Is there a bond in the 2pσu state of Be₂⁷⁺?

An electron in ℝ³ has H = −½Δ − 4/r_A − 4/r_B in atomic units, with A and B fixed R apart. In ξ = (r_A+r_B)/R and η = (r_B−r_A)/R, the level that becomes 2p in the united atom, 2pσu, has axial angular momentum m = 0, no node in ξ and one node in η. With its energy E(R), does W = E + 16/R have a well, or dip under its limit at infinite R?

Bounds are rounded outwards (lower ones down, upper ones up), with R²E rounded down and distances after "good to" up. The percentage and the limit on t come from the printed numbers, and are rounded down.

At large R, 2pσu becomes the antisymmetric pair of n = 1 parabolic states with n₁ = 0, n₂ = 0, at −8. There W ≈ −8 + 12/R (uncertified), which repels at long range through the charges 4 and 3 of the fragments.

With E = −2p²/R², 2r_Ar_B(H−E) is the sum of X = −∂(ξ²−1)∂ + p²(ξ²−1) − 8Rξ on ξ > 1 and Y = −∂(1−η²)∂ + p²(1−η²) on |η| < 1. X's lowest eigenvalue α and Y's second β grow with p and cancel at the level, so 2pσu lies above a trial energy exactly when α + β > 0 there. On Laguerre and Legendre series, X and Y are diagonal plus a sum of squares. Dropping the squares beyond a cut gives exact floors under α and β, and zeroing the coefficients beyond it gives ceilings. At R = 12, cuts at N Laguerre and L Legendre terms of the right parity give:
N | L | W ≥ | W ≤ | above −8?
2 | 3 | −18.995 | −4.815 | undecided
2 | 4 | −12.669 | −6.066 | undecided
2 | 5 | −8.500 | −6.713 | undecided
2 | 6 | −7.255 | −6.940 | yes
2 | 7 | −7.035 | −6.991 | yes
2 | 8 | −7.004 | −6.999 | yes

By the virial theorem the product RE falls as R grows, with slope −⟨−½Δ⟩. So a floor under E at R keeps W ≥ −8 inwards as far as (RE + 16)/(−8). From R = 12:
E(12) ≥ −8.34, so RW ≥ 12×(−8.34) + 16 = −84.08, good to 10.6.
E(10.6) ≥ −8.38, so RW ≥ 10.6×(−8.38) + 16 = −72.828, good to 9.2.
E(9.2) ≥ −8.44, so RW ≥ 9.2×(−8.44) + 16 = −61.648, good to 7.8.
E(7.8) ≥ −8.52, so RW ≥ 7.8×(−8.52) + 16 = −50.456, good to 6.4.
E(6.4) ≥ −8.63, so RW ≥ 6.4×(−8.63) + 16 = −39.232, good to 5.
E(5) ≥ −8.81, so RW ≥ 5×(−8.81) + 16 = −28.05, good to 3.6.
E(3.6) ≥ −9.12, so RW ≥ 3.6×(−9.12) + 16 = −16.832, good to 2.2.
E(2.2) ≥ −9.81, so RW ≥ 2.2×(−9.81) + 16 = −5.582, good to 0.7.
E(0.7) ≥ −11.2, so RW ≥ 0.7×(−11.2) + 16 = 8.16, which isn't negative.
These 9 steps (20 ms) prove W ≥ −8 for all R ≤ 12. They exclude neither a well above −8 nor one beyond 12. The 12/R alone would allow steps of 12/8 ≈ 1.5; the first is 1.4, and the shortest but the last 1.4.

As the lowest level of its symmetry, 2pσu also has a concave R²E, since in lengths scaled by R it is the minimum of expectation values that are linear in R. So its chords are floors, and 5 of them (with coefficients shown rounded) do the same work:
0 to 1: R²E from 0 to −11.13, so W ≥ 4.87/R ≥ 4.8700
1 to 2: R²E from −11.13 to −39.92, so W ≥ 17.66/R² − 12.79/R ≥ −1.9800
2 to 5: R²E from −39.92 to −220.01, so W ≥ 80.14/R² − 44.03/R ≥ −6.0477
5 to 8: R²E from −220.01 to −544.01, so W ≥ 319.99/R² − 92/R ≥ −6.6128
8 to 12: R²E from −544.01 to −1200.01, so W ≥ 767.99/R² − 148/R ≥ −7.1304

At R = 12, E ≤ −8.3333 lies at least 0.333 under −8, which is at least 24.9% of the repulsion 16/12. Multiplying both charges by t and dividing R by t multiplies E by t² and the repulsion by t³, so 2pσu would dip under its limit for t < 0.249.